Raising a lower bound with many small moment matrices: two Si–H σ bonds of the molecule [SiH3]S

The molecule H₄SSi (SMILES [SiH3]S). Bond lengths in Å: Si–H4 1.46; Si–H5 1.45. We keep 4 electrons in 4 delocalized RHF/cc-pVDZ orbitals, named by their main parts, and freeze the other 30. Filled in the mean field: 1 = σ(Si–H5) + σ(Si–H4), 2 = σ(Si–H5) − σ(Si–H4). Empty: 3 = σ*(Si–H4) + σ*(Si–H5), 4 = σ*(Si–H4) − σ*(Si–H5).

Let a_p and b_p remove an up and a down electron from orbital p, and E_pq = a_p†a_q + b_p†b_q. Then H = Σ h_pq E_pq + ½ Σ (pq|rs) (E_pq E_rs − δ_qr E_ps) is defined by these rounded integrals, with h_pq = h_qp and (pq|rs) = (qp|rs) = (rs|pq). Any others are set to zero. That can drop small repulsion integrals. With that and the rounding, this H is only a model of the active space. Energies are in millihartree.
h11 = −1780, h22 = −1628, h33 = −1115, h44 = −961, h13 = −48, h14 = 1, h24 = −58, h34 = 9
(11|11) = 450, (11|22) = 427, (11|33) = 425, (11|44) = 370, (22|22) = 426, (22|33) = 404, (22|44) = 375, (33|33) = 427, (33|44) = 361, (44|44) = 381
(12|12) = 163, (13|13) = 76, (14|14) = 42, (23|23) = 71, (24|24) = 66, (34|34) = 73
(11|12) = 6, (11|13) = 10, (11|14) = 2, (11|23) = −2, (11|24) = 33, (11|34) = −7, (22|12) = −6, (22|13) = −22, (22|23) = 4, (22|24) = 36, (33|12) = −7, (33|13) = 6, (33|14) = −2, (33|23) = 5, (33|24) = 39, (33|34) = 2, (44|12) = 9, (44|13) = −10, (44|14) = 4, (44|23) = −5, (44|34) = −6
(12|14) = 44, (12|23) = −82, (12|24) = 3, (12|34) = −98, (13|14) = −3, (13|23) = −4, (13|24) = −48, (14|23) = −47, (14|24) = 4, (14|34) = −39, (23|34) = 62, (24|34) = −4

E₀ is the lowest energy of this finite-basis H for 4 electrons with total spin 0. ⟨H⟩ is linear in the moments γ_pq = ⟨E_pq⟩ and Γ(pq|rs) = ⟨E_pq E_rs⟩ − δ_qr γ_ps, the spin-free one- and two-electron reduced density matrices (RDMs). As H is real, we can take the state to be real, with γ_pq = γ_qp and Γ(pq|rs) = Γ(rs|pq) = Γ(qp|sr). Minimizing ⟨H⟩ over all values of the moments that meet a chosen set of necessary conditions is a semidefinite program, and gives a lower bound (the variational 2-RDM method, or bootstrap).

Our operators are the excitations E_pq, the triplet excitations M_pq = √6 b_p†a_q, the singlet pairs S_pq = b_q a_p + b_p a_q, the triplet pairs T_pq = √6 a_q a_p, the hole pairs S† and T†, and c_p = √2 a_p and c†. The square roots only clear fractions. Averaging a state over all directions of its spin leaves γ and Γ unchanged, so we always do so, for trial states too. Then γ and Γ determine the averages of our operators' products. Normal ordering gives
⟨E_pq†E_rs⟩ = δ_pr γ_qs + Γ(qp|rs)
⟨M_pq†M_rs⟩ = 3δ_pr γ_qs − Γ(qp|rs) − 2Γ(qs|rp)
⟨S_pq†S_rs⟩ = Γ(pr|qs) + Γ(ps|qr)
⟨T_pq†T_rs⟩ = Γ(pr|qs) − Γ(ps|qr)
For holes, add 2δ_pq w_rs + 2δ_rs w_pq − δ_ps w_rq − δ_rq w_ps to each Γ(pq|rs), where w = δ − γ.

The N-representability conditions that we impose are:
- Sum rules, two for the number of electrons and one for the total spin: R = Σ γ_pp − 4, R_pq = Σ_r Γ(pq|rr) − 3γ_pq and V_pq = Σ_r Γ(pr|rq) are zero.
- Box bounds: 0 ≤ γ_pp ≤ 2, 0 ≤ Γ(pp|qq) ≤ 4, and any other γ is within ±1 and Γ within ±2.
- ⟨A†A⟩ ≥ 0 for each single operator A above.
- The square O†O has ⟨O†O⟩ ≥ 0 for every real combination O of the operators in a chosen basis, so that their moment matrix ⟨A†B⟩ is positive semidefinite. It has a block for each type of operator, and the constant 1 counts as type E. Complete blocks give the P (S, T), Q (S†, T†) and G (E, M) conditions.

This H is small enough to diagonalize, so we do that first. To make a trial state, we take the main kets of the exact lowest state, and optimize and round their amplitudes. This trial state, which we don't normalize, gives an upper bound. In its kets, pq creates the singlet pair a_p†b_q† + a_q†b_p†, and pp creates a_p†b_p†.
ψ = 200|11 22⟩ − 12|11 33⟩ − 11|11 44⟩ − 11|22 33⟩ − 8|12 34⟩ − 5|22 44⟩ + 2|33 44⟩
Its energy is U ≈ −4578.341, and its correlation energy, counted from its first ket, is 20. The orbitals hold 1.99, 1.98, 0.02 and 0.01 electrons. By the gap we mean U minus the lower bound, and by a gain or loss a rise or fall of the lower bound. We also solve with complete blocks beforehand, and use that bound and E₀ to judge our progress and decide when to stop.

We start with these operators in the basis:
Complete blocks: S, T
The bound is then −4995.

Small matrices are cheaper than large ones, so instead of enlarging that basis we now choose small sets of operators of one type, and require each set's own moment matrix to be positive semidefinite. Sets may overlap. A step can start a new set, extend one, or merge two, and its cost is the number of new entries below the diagonal. At each step we look for moves that would rule out the current minimizer, and shortlist them by cheap estimates that use ψ. We try each candidate by solving again, and keep the one that gains most for its cost. Those that we show or work through are picked afterwards: the best of each sort of move, and a random sample of the others. Choices are made before rounding, and ties or very near ties are broken arbitrarily. Gains, losses and computed bounds follow from the rounded gaps, so a very small gain or loss shows as zero. Moments, matrix entries, weights and other diagnostics are each rounded from unrounded values, so they can disagree in the last digits, or show as zero when small. Numbers are computed in floating point unless they are called proved. Proved bounds are rounded outwards, and the windows between them come from the printed numbers, as do percentages. By the minimizer we mean the optimal moments, taken near their analytic centre if they aren't unique.

Steps 1 to 5, showing only what we keep:
step | gap | choice | cost | gain
1 | 417 | start {S11†, S22†} | 1 | 312
2 | 105.2 | start {S13†, S22†} | 1 | 27.2
3 | 78.0 | start {S12†, S23†} | 1 | 24.2
4 | 53.8 | start {M11, M21} | 1 | 22.9
5 | 30.9 | start {S11†, S24†} | 1 | 9.8

The dual solution is a certificate: it writes ⟨H⟩ as the bound plus nonnegative terms, such as weighted squares. A term's slack is its value in ψ, so the slacks add up to the gap and show where the bound, or ψ, falls short. In a tight certificate, an operator's square can therefore have a large weight only if the operator nearly annihilates ψ. A certificate's split into squares isn't unique, so squares that we quote in different places can come from different splits.

Step 6. The gap is 21.07. We try 18 candidates, and show 8.
Slack in each block or other part of the certificate, leaving out any that rounds to zero: single operators 0.6, M 1.1, S 12.9, S† 5.6, T 0.9.
Terms with most slack, taking at most one from each block: the square of S44 + 0.93 S33 − 0.79 S24 − 0.44 S34 + … with weight 53 has 7; the square of S11† + 0.93 S22† with weight 41 has 2.9.
The minimizer has Γ(22|24) = 0.149 (0.00 in ψ; coefficient 72 in ⟨H⟩, counting every term with this moment), γ22 = 1.954, γ24 = 0.027, γ44 = 0.04, Γ(22|22) = 1.95, Γ(22|44) = 0.02 and Γ(24|42) = 0.01. For O = S24† − 0.9 S22†,
⟨O†O⟩ = [2 − γ22 − γ44 + Γ(22|44) + Γ(24|42)] + 0.81[4 − 4γ22 + 2Γ(22|22)] − 1.8[2Γ(22|24) − 2γ24] = 0.04 + 0.07 − 0.44 = −0.33, against 0.032 in ψ.
candidate | a violated O | ⟨O†O⟩ | in ψ | cost | gain
merge {S11†, S22†} and {S11†, S24†} | S24† − 0.9 S22† | −0.33 | 0.032 | 1 | 2.88
add S33† to {S11†, S22†} | S11† + S22† + 0.2 S33† | −0.15 | 0.054 | 2 | 4.26
add S14† to {S12†, S23†} | S12† + S14† | −0.40 | 0.022 | 2 | 4.26
add S34† to {S12†, S23†} | S12† − 0.1 S34† | −0.023 | 0.0008 | 2 | 3.16
start {M12, M14} | M12 − M14 | −0.45 | 0.035 | 1 | 2.27
start {M22, M24} | M22 + 0.9 M24 | −0.59 | 0.041 | 1 | 4.05
start {M34, M43} | M34 + M43 | −0.11 | 0.005 | 1 | 1.09
start {S12†, S14†} | S12† + S14† | −0.40 | 0.022 | 1 | 3.73
We start {M22, M24}.

Step 7. The gap is 17.02. We try 21 candidates, and show 7.
candidate | a violated O | ⟨O†O⟩ | in ψ | cost | gain
add M13 to {M22, M24} | M22 + 0.5 M13 | −0.019 | 0.026 | 2 | 0.78
add M23 to {M22, M24} | M22 − 0.8 M23 | −0.35 | 0.039 | 2 | 0.60
add S33† to {S11†, S22†} | S11† + 0.9 S22† + 0.2 S33† | −0.11 | 0.054 | 2 | 3.69
start {E12, E13} | E12 − 0.9 E13 | −0.093 | 0.027 | 1 | 0.33
start {M12, M21} | M12 − 0.8 M21 | −0.11 | 0.091 | 1 | 2.15
start {M12, M24} | M12 − 0.9 M24 | −0.28 | 0.044 | 1 | 0.34
start {M22, M23} | M22 − 0.8 M23 | −0.35 | 0.039 | 1 | 0.50
We start {M12, M21}.

Step 8. The gap is 14.87. We try 20 candidates, and show 5.
Terms with most slack: the square of S33 + 0.9 S44 + 0.19 S14 + 0.18 S22 + … with weight 90 has 3.9; the square of M12 − 0.72 M21 with weight 35 has 2.9.
The off-diagonal moments that lower the minimizer's energy most, relative to ψ, are Γ(13|24) = 0.20 (0.08 in ψ; coefficient −96 in ⟨H⟩), Γ(12|23) = 0.05 (0.00 in ψ; coefficient −164 in ⟨H⟩) and Γ(12|12) = −0.03 (0.01 in ψ; coefficient 163 in ⟨H⟩).
The minimizer has Γ(11|22) = 3.85 (3.94 in ψ). For A = S12† and B = S34†,
⟨A†A⟩ = 2 − γ11 − γ22 + Γ(11|22) + Γ(12|21) = 0.012
⟨A†B⟩ = Γ(13|24) + Γ(14|23) = 0.26, ⟨B†B⟩ = 2 − γ33 − γ44 + Γ(33|44) + Γ(34|43) = 1.96
So O = A − 0.1B has ⟨O†O⟩ = −0.020, against 0.0008 in ψ.
candidate | a violated O | ⟨O†O⟩ | in ψ | cost | gain
add S34† to {S12†, S23†} | S12† − 0.1 S34† | −0.020 | 0.0008 | 2 | 2.28
start {M12, M13} | M12 + M13 | −0.43 | 0.049 | 1 | 0.48
start {M12, M24} | M12 − M24 | −0.39 | 0.049 | 1 | 0.35
start {S12†, S34†} | S12† − 0.1 S34† | −0.020 | 0.0008 | 1 | 0.96
start {S22†, S23†} | S23† + 0.8 S22† | −0.27 | 0.026 | 1 | 0.56
We add S34† to {S12†, S23†}.

Step 9. The gap is 12.59. We try 20 candidates, and show 6.
Slack by part: M 3.9, S 6.4, S† 1.9, T 0.4.
The minimizer has Γ(12|12) = −0.017 (0.009 in ψ; coefficient 163 in ⟨H⟩), Γ(13|13) = −0.189 (−0.11 in ψ; coefficient 76 in ⟨H⟩), Γ(23|23) = −0.168 (−0.12 in ψ; coefficient 71 in ⟨H⟩), γ11 = 1.975, γ22 = 1.964, γ33 = 0.03, Γ(11|11) = 1.973, Γ(22|22) = 1.962 and Γ(33|33) = 0.03. For O = S11† + 0.8 S22† + 0.2 S33†,
⟨O†O⟩ = [4 − 4γ11 + 2Γ(11|11)] + 0.64[4 − 4γ22 + 2Γ(22|22)] + 0.04[4 − 4γ33 + 2Γ(33|33)] + 3.2Γ(12|12) + 0.8Γ(13|13) + 0.64Γ(23|23) = 0.046 + 0.044 + 0.158 − 0.054 − 0.151 − 0.108 = −0.065, against 0.056 in ψ.
candidate | a violated O | ⟨O†O⟩ | in ψ | cost | gain
add M11 to {M22, M24} | M11 + M22 | −0.047 | 0 | 2 | 0.81
add S33† to {S11†, S22†} | S11† + 0.8 S22† + 0.2 S33† | −0.065 | 0.056 | 2 | 1.85
add S44† to {S11†, S22†} | S11† + S22† + 0.2 S44† | −0.041 | 0.11 | 2 | 0.90
start {M11, M22, M23} | M23 − 0.8 M22 + 0.7 M11 | −0.47 | 0.074 | 3 | 0.94
start {M34, M43} | M34 + 0.9 M43 | −0.050 | 0.0035 | 1 | 0.75
start {S22†, S23†} | S23† + 0.8 S22† | −0.18 | 0.026 | 1 | 0.32
We add S33† to {S11†, S22†}.

Step 10. The gap is 10.74. We try 18 candidates, and show 7.
Terms with most slack: the square of S44 + 0.43 S33 + 0.22 S14 − 0.21 S34 + … with weight 113 has 2.8; the square of S11† + 0.81 S22† + 0.13 S33† with weight 48 has 1.1.
The minimizer has Γ(12|42) = −0.054 (0.00 in ψ; coefficient 6 in ⟨H⟩), γ22 = 1.972, γ44 = 0.03, Γ(12|21) = −1.962 and Γ(24|42) = 0.00. For O = E12 + 0.9 E24,
⟨O†O⟩ = [γ22 + Γ(12|21)] + 0.81[γ44 + Γ(24|42)] + 1.8Γ(12|42) = 0.010 + 0.024 − 0.097 = −0.063, against 0.027 in ψ.
candidate | a violated O | ⟨O†O⟩ | in ψ | cost | gain
add S44† to {S11†, S22†, S33†} | S22† + 0.9 S11† + 0.1 S33† + 0.1 S44† | −0.072 | 0.0024 | 3 | 3.97
start {E12, E24} | E12 + 0.9 E24 | −0.063 | 0.027 | 1 | 0.14
start {M12, M13, M24} | M12 − 0.6 M24 + 0.5 M13 | −0.27 | 0.054 | 3 | 0.37
start {M34, M43} | M43 + 0.9 M34 | −0.10 | 0.007 | 1 | 1.90
start {S12†, S13†} | S13† − 0.9 S12† | −0.13 | 0.015 | 1 | 0.27
start {S14†, S22†} | S14† + 0.8 S22† | −0.14 | 0.026 | 1 | 0.28
start {S22†, S23†} | S23† + 0.8 S22† | −0.12 | 0.026 | 1 | 0.24
We start {M34, M43}.

Step 11. The gap is 8.84. We try 23 candidates, and show 6.
Slack by part: single operators 0.5, M 1.1, S 4.1, S† 2.8, T 0.3.
The minimizer has Γ(11|24) = −0.030 (0.000 in ψ; coefficient 66 in ⟨H⟩), γ11 = 1.976 (1.986 in ψ), Γ(12|41) = −0.009 (0.000 in ψ; coefficient 88 in ⟨H⟩), γ44 = 0.028, Γ(11|11) = 1.974, Γ(22|44) = 0.012 and Γ(24|42) = −0.003. For O = M11 − 0.6 M24,
⟨O†O⟩ = [3γ11 − 3Γ(11|11)] + 0.36[3γ44 − 2Γ(22|44) − Γ(24|42)] + 1.2[Γ(11|24) + 2Γ(12|41)] = 0.006 + 0.023 − 0.058 = −0.029, against 0.029 in ψ.
candidate | a violated O | ⟨O†O⟩ | in ψ | cost | gain
merge {M11, M21} and {M22, M24} | M11 + 0.4 M22 − 0.4 M24 | −0.032 | 0.011 | 4 | 1.24
merge {S13†, S22†} and {S11†, S22†, S33†} | S13† − 0.8 S11† − 0.8 S22† − 0.1 S33† | −0.032 | 0.021 | 2 | 0.53
add S44† to {S11†, S22†, S33†} | S22† + 0.9 S11† + 0.1 S33† + 0.1 S44† | −0.060 | 0.0024 | 3 | 2.08
start {M11, M24} | M11 − 0.6 M24 | −0.029 | 0.029 | 1 | 0.29
start {S12†, S14†} | S14† + 0.7 S12† | −0.024 | 0.015 | 1 | 0.46
start {S14†, S22†} | S14† + 0.8 S22† | −0.15 | 0.026 | 1 | 0.27
We add S44† to {S11†, S22†, S33†}.

Step 12. The gap is 6.76. We try 25 candidates, and show 7.
Terms with most slack: the square of S23 + 0.9 S14 + 0.47 S44 − 0.39 S13 + … with weight 38 has 1.9; the square of S13† − 0.3 S22† with weight 128 has 0.9.
Off the diagonal, the energy is lowered most by Γ(13|24) = 0.14 (0.08 in ψ; coefficient −96 in ⟨H⟩), Γ(13|13) = −0.17 (−0.11 in ψ; coefficient 76 in ⟨H⟩) and Γ(24|24) = −0.18 (−0.11 in ψ; coefficient 66 in ⟨H⟩).
The minimizer has Γ(12|21) = −1.949 (−1.961 in ψ; coefficient 163 in ⟨H⟩), γ11 = 1.981, γ22 = 1.974, Γ(11|11) = 1.978, Γ(11|22) = 3.924 and Γ(22|22) = 1.971. For O = M11 + 0.9 M22,
⟨O†O⟩ = [3γ11 − 3Γ(11|11)] + 0.81[3γ22 − 3Γ(22|22)] − 1.8[Γ(11|22) + 2Γ(12|21)] = 0.009 + 0.007 − 0.047 = −0.031, against 0.0002 in ψ.
candidate | a violated O | ⟨O†O⟩ | in ψ | cost | gain
merge {S13†, S22†} and {S11†, S24†} | S24† + 0.7 S11† − 0.5 S22† | −0.018 | 0.011 | 4 | 0.55
merge {S11†, S24†} and {S11†, S22†, S33†, S44†} | S22† − 0.8 S24† + 0.1 S44† + 0.05 S33† | −0.020 | 0.015 | 3 | 0.75
add M11 to {M22, M24} | M11 + 0.9 M22 | −0.031 | 0.0002 | 2 | 0.80
add M23 to {M22, M24} | M22 − 0.8 M23 | −0.13 | 0.039 | 2 | 0.12
add S22† to {S11†, S24†} | S24† + 0.7 S11† − 0.5 S22† | −0.018 | 0.011 | 2 | 0.45
start {M11, M22} | M11 + 0.9 M22 | −0.031 | 0.0002 | 1 | 0.43
start {M22, M23} | M22 − 0.8 M23 | −0.13 | 0.039 | 1 | 0.07
We start {M11, M22}.

Step 13. The gap is 6.33. We try 24 candidates, and show 6.
candidate | a violated O | ⟨O†O⟩ | in ψ | cost | gain
merge {M22, M24} and {M11, M22} | M11 − 0.7 M24 | −0.035 | 0.033 | 1 | 0.37
add M12 to {M22, M24} | M12 − 0.9 M24 | −0.20 | 0.044 | 2 | 0.16
add M14 to {M12, M21} | M12 + 0.8 M21 − 0.7 M14 | −0.047 | 0.0091 | 2 | 0.73
add S22† to {S11†, S24†} | S24† + 0.7 S11† − 0.5 S22† | −0.019 | 0.011 | 2 | 0.47
start {M11, M23} | M11 + 0.8 M23 | −0.10 | 0.039 | 1 | 0.06
start {S12†, S14†} | S14† + 0.7 S12† | −0.025 | 0.015 | 1 | 0.44
We start {S12†, S14†}.

Step 14. The gap is 5.89. We try 22 candidates, and show 7.
Slack by part: M 0.3, S 2.9, S† 2.2, T 0.5.
candidate | a violated O | ⟨O†O⟩ | in ψ | cost | gain
merge {S13†, S22†} and {S11†, S22†, S33†, S44†} | S22† − 0.9 S13† + 0.3 S11† + 0.1 S33† + 0.1 S44† | −0.030 | 0.012 | 3 | 0.82
add M12 to {M22, M24} | M12 − 0.9 M24 | −0.31 | 0.044 | 2 | 0.33
add S44† to {S13†, S22†} | S13† − 0.8 S22† − 0.07 S44† | −0.013 | 0.016 | 2 | 0.52
add S13† to {S11†, S22†, S33†, S44†} | S22† − 0.9 S13† + 0.1 S44† + 0.06 S33† | −0.027 | 0.012 | 4 | 0.82
start {E12, E24, E31} | E24 + 0.9 E12 − 0.1 E31 | −0.12 | 0.029 | 3 | 0.33
start {M12, M13} | M12 + 0.9 M13 | −0.15 | 0.044 | 1 | 0.09
start {S14†, S22†} | S14† + 0.9 S22† | −0.21 | 0.031 | 1 | 0.34
We start {S14†, S22†}.

Step 15. The gap is 5.55. We try 25 candidates, and show 9.
The minimizer has Γ(11|23) = 0.028 (0.000 in ψ; coefficient −4 in ⟨H⟩) and Γ(12|31) = 0.018 (0.000 in ψ; coefficient 0 in ⟨H⟩). For A = S13† and B = S12†,
⟨A†A⟩ = 2 − γ11 − γ33 + Γ(11|33) + Γ(13|31) = 0.008
⟨A†B⟩ = −γ23 + Γ(11|23) + Γ(12|31) = 0.044, ⟨B†B⟩ = 2 − γ11 − γ22 + Γ(11|22) + Γ(12|21) = 0.02
So O = A − 0.9B has ⟨O†O⟩ = −0.055, against 0.015 in ψ.
candidate | a violated O | ⟨O†O⟩ | in ψ | cost | gain
merge {S13†, S22†} and {S11†, S24†} | S24† − 0.7 S13† + 0.5 S11† | −0.011 | 0.0067 | 4 | 0.48
merge {S13†, S22†} and {S11†, S22†, S33†, S44†} | S22† − 0.9 S13† + 0.4 S11† + 0.1 S33† + 0.1 S44† | −0.034 | 0.010 | 3 | 1.02
add M11 to {M12, M21} | M11 − 0.9 M12 − 0.7 M21 | −0.048 | 0.021 | 2 | 0.10
add M14 to {M12, M21} | M21 + 0.8 M12 − 0.5 M14 | −0.013 | 0.012 | 2 | 0.23
add M23 to {M11, M22} | M22 − 0.7 M23 | −0.056 | 0.034 | 2 | 0.02
add S33† to {S13†, S22†} | S13† − 0.6 S22† − 0.04 S33† | −0.0052 | 0.0088 | 2 | 0.21
add S44† to {S13†, S22†} | S13† − 0.8 S22† − 0.07 S44† | −0.013 | 0.016 | 2 | 0.55
start {S12†, S13†} | S13† − 0.9 S12† | −0.055 | 0.015 | 1 | 0.03
start {S22†, S23†} | S23† + 0.6 S22† | −0.038 | 0.019 | 1 | 0.03
We merge {S13†, S22†} and {S11†, S22†, S33†, S44†}.

Step 16. The gap is 4.53. We try 24 candidates, and show 8.
The minimizer has Γ(12|41) = −0.014 (0.000 in ψ; coefficient 88 in ⟨H⟩). For A = M11 and B = M24,
⟨A†A⟩ = 3γ11 − 3Γ(11|11) = 0.0026
⟨A†B⟩ = −Γ(11|24) − 2Γ(12|41) = 0.0182, ⟨B†B⟩ = 3γ44 − 2Γ(22|44) − Γ(24|42) = 0.049
So O = A − 0.3B has ⟨O†O⟩ = −0.0039, against 0.021 in ψ.
candidate | a violated O | ⟨O†O⟩ | in ψ | cost | gain
merge {S11†, S24†} and {S11†, S13†, S22†, S33†, S44†} | S11† + 0.9 S24† − 0.1 S13† + 0.1 S33† + 0.05 S22† + 0.01 S44† | −0.019 | 0.015 | 4 | 0.35
merge {S12†, S23†, S34†} and {S12†, S14†} | S12† + 0.8 S14† − 0.1 S34† | −0.0090 | 0.0066 | 2 | 0.19
add M44 to {M34, M43} | M34 − M44 + 0.8 M43 | −0.031 | 0.021 | 2 | 0.07
add S33† to {S11†, S24†} | S11† + 0.9 S24† + 0.1 S33† | −0.019 | 0.019 | 2 | 0.35
start {M11, M24} | M11 − 0.3 M24 | −0.0039 | 0.021 | 1 | 0.04
start {M14, M22, M23} | M22 − 0.7 M14 − 0.4 M23 | −0.13 | 0.019 | 3 | 0.21
start {S11†, S23†} | S23† − 0.7 S11† | −0.058 | 0.016 | 1 | 0.01
start {S12†, S24†} | S24† + 0.9 S12† | −0.077 | 0.021 | 1 | 0.01
We add S33† to {S11†, S24†}.

Step 17. The gap is 4.18. We try 23 candidates, and show 8.
candidate | a violated O | ⟨O†O⟩ | in ψ | cost | gain
merge {S12†, S23†, S34†} and {S12†, S14†} | S12† + 0.8 S14† − 0.1 S34† | −0.0088 | 0.0066 | 2 | 0.19
add M13 to {M12, M21} | M21 + 0.8 M13 | −0.083 | 0.057 | 2 | 0.11
add M44 to {M34, M43} | M44 − 0.9 M34 − 0.8 M43 | −0.037 | 0.022 | 2 | 0.14
add S44† to {S12†, S23†, S34†} | S12† − 0.1 S34† + 0.02 S44† | −0.0017 | 0.0024 | 3 | 0.19
add S23† to {S12†, S14†} | S14† − 0.7 S23† + 0.5 S12† | −0.0030 | 0.0046 | 2 | 0.08
add S34† to {S12†, S14†} | S12† + 0.8 S14† − 0.1 S34† | −0.0088 | 0.0066 | 2 | 0.16
start {M11, M24} | M11 − 0.3 M24 | −0.0037 | 0.021 | 1 | 0.05
start {M14, M22, M23} | M22 − 0.7 M14 − 0.4 M23 | −0.12 | 0.019 | 3 | 0.20
We merge {S12†, S23†, S34†} and {S12†, S14†}.

Step 18. The gap is 3.99. We try 21 candidates, and show 6.
Slack by part: single operators 0.06, M 0.55, S 1.79, S† 0.90, T 0.69.
The minimizer has Γ(44|44) = 0.018 (0.007 in ψ) and Γ(33|44) = 0.030 (0.007 in ψ). For A = M44 and B = M34,
⟨A†A⟩ = 3γ44 − 3Γ(44|44) = 0.002
⟨A†B⟩ = −3Γ(34|44) = 0.0119, ⟨B†B⟩ = 3γ44 − 2Γ(33|44) − Γ(34|43) = 0.010
So O = A − 0.7B has ⟨O†O⟩ = −0.010, against 0.029 in ψ.
candidate | a violated O | ⟨O†O⟩ | in ψ | cost | gain
merge {S11†, S13†, S22†, S33†, S44†} and {S11†, S24†, S33†} | S11† + 0.9 S22† + 0.9 S24† + 0.1 S33† + 0.08 S44† | −0.0080 | 0.0087 | 3 | 0.22
add M13 to {M12, M21} | M12 + 0.7 M13 | −0.064 | 0.035 | 2 | 0.12
add M44 to {M34, M43} | M44 − 0.8 M34 − 0.7 M43 | −0.034 | 0.021 | 2 | 0.17
start {M34, M44} | M44 − 0.7 M34 | −0.010 | 0.029 | 1 | 0.04
start {S12†, S13†, S24†} | S12† − 0.9 S13† + 0.7 S24† | −0.12 | 0.013 | 3 | 0.27
start {S12†, S13†, S34†} | S12† − S13† − 0.1 S34† | −0.090 | 0.0052 | 3 | 0.09
We start {S12†, S13†, S24†}.

Step 19. The gap is 3.72. We try 19 candidates, and show 6.
Terms with most slack: the square of S33 + 0.99 S24 − 0.78 S44 − 0.32 S13 + … with weight 27 has 1.0; the square of T14 − 0.61 T34 − 0.17 T23 + 0.1 T24 + … with weight 21 has 0.6.
The minimizer has Γ(13|24) = 0.29 (0.08 in ψ; coefficient −96 in ⟨H⟩), Γ(13|13) = −0.18 (−0.11 in ψ; coefficient 76 in ⟨H⟩), γ11 = 1.98, γ22 = 1.98, γ33 = 0.020, Γ(13|31) = −0.003, Γ(13|42) = 0.00 and Γ(24|42) = 0.00. For O = E13 + 0.1 E31 − 0.1 E42,
⟨O†O⟩ = [γ33 + Γ(13|31)] + 0.01[γ11 + Γ(13|31)] + 0.01[γ22 + Γ(24|42)] + 0.2Γ(13|13) − 0.2Γ(13|24) − 0.02Γ(13|42) = 0.017 + 0.020 + 0.020 − 0.036 − 0.058 + 0.000 = −0.037, against 0.011 in ψ.
candidate | a violated O | ⟨O†O⟩ | in ψ | cost | gain
merge {S11†, S13†, S22†, S33†, S44†} and {S11†, S24†, S33†} | S11† + 0.9 S22† + 0.9 S24† + 0.12 S33† + 0.07 S44† | −0.0071 | 0.0089 | 3 | 0.21
add M14 to {M34, M43} | M34 + 0.8 M43 + 0.2 M14 | −0.0013 | 0.0030 | 2 | 0.02
add M44 to {M34, M43} | M44 − 0.7 M34 − 0.7 M43 | −0.031 | 0.022 | 2 | 0.16
add S23† to {S11†, S24†, S33†} | S23† + 0.9 S11† + 0.1 S33† | −0.019 | 0.021 | 3 | 0.00
start {E13, E31, E42} | E13 + 0.1 E31 − 0.1 E42 | −0.037 | 0.011 | 3 | 0.24
start {E24, E31} | E24 − 0.1 E31 | −0.020 | 0.013 | 1 | 0.06
We start {E13, E31, E42}.

Step 20, showing only what we keep:
step | gap | choice | cost | gain
20 | 3.48 | merge {M22, M24} and {M11, M22} | 1 | 0.12

We stop here to keep the program small. We end with 10 sets and 32 entries, for which the bound is −4581.70 and the gap is 3.36:
set | loss if removed
E13, E31, E42 | 0.34
M11, M21 | 23.94
M12, M21 | 0.06
M34, M43 | 0.04
M11, M22, M24 | 1.45
S14†, S22† | 0.25
S11†, S13†, S22†, S33†, S44† | 35.4
S11†, S24†, S33† | 8.51
S12†, S14†, S23†, S34† | 7.33
S12†, S13†, S24† | 0.27
Merging all the sets of each type would take 69 entries and leave a gap of 2.758.

Completing every block, which gives all of P, Q and G, would leave a gap of 0.577. Adding the T1 and T2 conditions as well, ⟨O†O + OO†⟩ ≥ 0 for every cubic O, would leave 0.157.

For a proof in whole numbers, we take the conditions that we chose, and leave out operators or split blocks wherever that loses little. We then search for whole numbers near their sum-of-squares certificate for 40⟨H⟩, by lattice reduction and simulated annealing, having found nothing good enough for 10⟨H⟩ or 20⟨H⟩. Each Gram matrix Z below is given by its lower triangle. It is positive semidefinite, since in Gaussian elimination every pivot is positive, and so Σ Z_AB ⟨A†B⟩ ≥ 0.

E13: 888
E31: 88 9
E42: −40 −4 2
Pivots: 888, 0.28, 0.19

M11: 517
M21: −162 70
Pivots: 517, 19

M12: 2369
M21: 1570 1077
Pivots: 2369, 37

M22: 2495
M11: 1779 1418
M24: −230 −198 33
Pivots: 2495, 150, 4.1

S34: 5212
S23: 1388 3755
S33: −16 12 2530
S24: −268 −56 1184 2441
S14: −2301 −2337 0 382 2153
S44: −176 −80 681 −344 58 2098
S13: −62 −98 −1102 −1718 −256 −634 1757
S12: −478 −156 −80 −36 226 80 16 51
S22: 0 −8 160 31 6 204 −110 2 24
S11: −60 0 213 106 18 66 −99 −1 14 19
Pivots: 5212, 3385, 2530, 1874, 220, 1652, 73, 0.23, 0.007, 0.16

S14†: 372
S22†: 54 11
Pivots: 372, 3.2

S22†: 5109
S11†: 3971 3241
S13†: −1530 −1074 846
S33†: 550 443 −151 61
S44†: 456 354 −146 49 41
Pivots: 5109, 155, 302, 0.22, 0.02

S24†: 921
S11†: 774 779
S33†: 56 60 5
Pivots: 921, 129, 0.29

S12†: 16010
S23†: −3297 1120
S14†: 673 −581 652
S34†: −1402 288 −52 123
Pivots: 16010, 441, 180, 0.01

S13†: 1876
S24†: −1182 856
S12†: −144 74 128
Pivots: 1876, 111, 114

T24: 2125
T14: −22 1654
T23: 176 −1002 683
T13: −1020 96 −182 563
T34: 20 −620 339 −20 257
Pivots: 2125, 1654, 64, 36, 1.6

Sum rules: −25083 R + 6456 R11 + 5146 R13 − 76 R14 + 5025 R22 + 96 R23 + 446 R24 + 5392 R33 − 240 R34 + 3456 R44 + 271 V11 − 488 V12 + 346 V13 + 164 V14 + 692 V22 + 256 V23 + 930 V24 − 2044 V33 + 464 V34 − 114 V44
Subtract the averages of all these from 40⟨H⟩. For example, these coefficients of 40⟨H⟩ split as follows:
Γ(12|12): 6520 = −9420 (M) + 56 (S) + 15884 (S†)
Γ(12|21): 6520 = −10632 (M) + 51 (S) + 16138 (S†) + 963 (sum rules)
Γ(12|34): −7840 = −3436 (S) − 2364 (S†) − 2040 (T)
Γ(12|43): −7840 = −4674 (S) − 1162 (S†) − 2004 (T)
Γ(13|13): 3040 = 176 (E) + 852 (S) + 2012 (S†)
Γ(13|24): −3840 = −80 (E) − 956 (S) − 2804 (S†)
Γ(14|14): 1680 = 264 (S) + 1416 (S†)
Γ(14|23): −3760 = −956 (S) − 2804 (S†)
Γ(23|23): 2840 = 640 (S) + 2200 (S†)
Γ(24|24): 2640 = 816 (S) + 1824 (S†)
The remainder is −183128 − 40γ11 − 41γ22 + 110Γ(11|33) + 57Γ(11|44) + 185Γ(22|33) + 242Γ(22|44), which by the box bounds is at least −183290.
So E₀ ≥ −183290/40. The computed bound was −4581.70, so this shorter proof gives up 0.55.

With the trial state, we have proved −4582.25 ≤ E₀ ≤ −4578.34, a window of 3.91, or 20% of ψ's correlation energy. Our earlier diagonalization gave E₀ ≈ −4578.50, so the lower bound is off by 3.75 and the upper by 0.16.